Cutting a seven-site cluster with 14 bonds into fragments: lower bounds in the Hubbard model

The seven sites have one orbital each, and the 14 bonds are 1–2–…–7, 1–5, 1–7, 2–6, 2–7, 3–6, 3–7, 4–6 and 5–7. The Hamiltonian is H = −t Σ hᵢⱼ + U Σ nᵢ↑nᵢ↓, where hᵢⱼ = Σσ (c†ᵢσ cⱼσ + h.c.) hops along a bond. Here t = −1 and U = 12, so energies are in units of |t|.

We bound E₀, the lowest energy of this finite lattice model with seven electrons, using interacting pieces of at most six sites.

Bounds are rounded outwards (lower ones down, upper ones up, after a tiny safety margin that can shift even round values), unless marked “about”. Gaps and percentages come from the printed numbers.

From above, the best determinant found gives −1.627 and a Lanczos vector of spin 1/2 over 1225 determinants gives E₀ ≤ −2.055, with a hopping energy of −3.84. For a lower bound, put xᵢ = nᵢ − 1 and qᵢ = xᵢ²/2. Since Σxᵢ = 0, the on-site terms equal 12Σqᵢ, and any multiple μΣxᵢ can be subtracted. If H is cut into pieces, E₀ is at least the sum of their lowest eigenvalues, each taken over all electron numbers N and spins S (Anderson's bound).

Start with the bonds. Each term is shared equally among those of the 14 pieces that contain it. Here μ = 0. Like pieces share a row.

piece | how many | N, S | energy ≥
h₁₂ + 4q₁ + 3q₂ | 4 | 2, 0 | −0.90754
h₁₇ + 4q₁ + 2.4q₇ | 2 | 2, 0 | −0.96125
h₂₃ + 3(q₂ + q₃) | 1 | 2, 0 | −1.00001
h₂₆ + 3q₂ + 2.4q₆ | 6 | 2, 0 | −1.06299
h₆₇ + 2.4(q₆ + q₇) | 1 | 2, 0 | −1.13239

So E₀ ≥ −4×0.90754 − 2×0.96125 − 1.00001 − 6×1.06299 − 1.13239 = −14.06300. The pieces' ground states disagree: ⟨q₆⟩ is 0.094 in {4, 6} but 0.121 in {6, 7} (the symmetry-averaged trial state has 0.021). Moving a little of a term to the piece where it contributes the higher energy raises the sum.

The next table tunes the shares, then adds a free-electron piece that spans the whole graph (its minimum is −Σ|one-electron levels|), and then lets overlapping pieces trade terms Sᵢ·Sⱼ, xᵢxⱼ and longer hops that cancel in the sum. Each entry has its own tuned μ. A piece that lies inside a larger one is dropped.

pieces | how many | sites in each | equal | tuned | free piece | trades | gap/hopping energy | seconds
bonds | 14 | 2 | −14.063 | −14.001 | −8.436 | −8.436 | 166% | 1
stars (a site and its neighbours) | 3 | 5–6 | −3.104 | −2.321 | −2.321 | −2.229 | 4.5% | 6.4
connected triples | 26 | 3 | −6.902 | −4.723 | −4.723 | −4.613 | 67% | 3.5
triangles and squares | 11 | 3–4 | −5.091 | −4.596 | −4.596 | −4.485 | 63% | 0.9
connected sets of four | 33 | 4 | −5.345 | −3.277 | −3.277 | −3.140 | 28% | 15
fused triangles and squares (joined in pairs where they share a bond) | 9 | 4–5 | −3.745 | −2.883 | −2.883 | −2.759 | 18% | 4.4

For the stars, the three steps remove 75%, 0% and 9% of the equal shares' gap. Without the free piece, the tuned bonds do worse than simply dropping U, which gives about −10.76.

Here is a whole certificate on the stars, with the shares from the column “trades” rounded. Here μ = 0.28. One piece is left with no terms. Copies are images under the symmetry (1↔4, 2↔3, 6↔7). A piece's slack is its mean in the symmetry-averaged trial state less its bound.

piece | copies | N, S | energy ≥ | slack
h₁₂ + 0.76h₁₅ − 0.01h₁₆ + 0.94h₁₇ + 0.5(h₂₃ + h₅₇) − 0.07h₂₅ + 0.59h₂₆ + 0.84h₂₇ + 0.07h₃₅ + 0.16h₃₆ + 0.41h₃₇ + 0.28h₅₆ + 0.48h₆₇ + 11.39q₁ + 11.98q₂ + 0.02q₃ + 1.95q₅ + 1.45q₆ + 10.32q₇ − 0.25x₁ − 0.32x₂ + 0.04x₃ − 0.07x₅ + 0.12x₆ − 0.41x₇ − 1.21x₁x₅ + 0.04x₁x₆ + 0.11x₁x₇ + 0.44x₂x₅ − 0.25x₂x₆ + 0.58x₂x₇ − 0.44x₃x₅ − 0.58x₃x₆ + 0.25x₃x₇ − 0.83x₅x₆ + 0.07x₅x₇ + 0.03x₆x₇ − 0.02S₁·S₅ + 0.11S₁·S₆ − 0.05S₁·S₇ + 0.09S₂·S₅ + 0.06S₂·S₆ + 0.03(S₂·S₇ + S₅·S₇ + S₆·S₇) − 0.09S₃·S₅ − 0.03S₃·S₆ − 0.06S₃·S₇ | 2 | 7, 1/2 | −1.007 | 0.069
0.24(h₁₅ + h₄₅) + 0.01(h₁₆ + h₄₇) + 0.06(h₁₇ + h₄₆) + 0.22(h₅₆ + h₅₇) + 0.04h₆₇ + 0.61(q₁ + q₄) + 8.1q₅ + 0.23(q₆ + q₇) − 0.03(x₁ + x₄) − 0.14x₅ + 0.01(x₆ + x₇) + 1.21(x₁x₅ + x₄x₅) − 0.04(x₁x₆ + x₄x₇) − 0.11(x₁x₇ + x₄x₆) + 0.76(x₅x₆ + x₅x₇) − 0.06x₆x₇ + 0.02(S₁·S₅ + S₄·S₅) − 0.11(S₁·S₆ + S₄·S₇) + 0.05(S₁·S₇ + S₄·S₆) − 0.03(S₅·S₆ + S₅·S₇) − 0.06S₆·S₇ | 1 | 5, 1/2 | −0.230 | 0.051

So E₀ ≥ −2×1.007 − 0.230 = −2.244. The slacks of all copies add up to 0.189, which is this certificate's gap, and 73% of that lies in the piece on {1, 2, 3, 5, 6, 7} and its image. The best entry in the table of all the cuts gives −2.229 ≤ E₀ ≤ −2.055.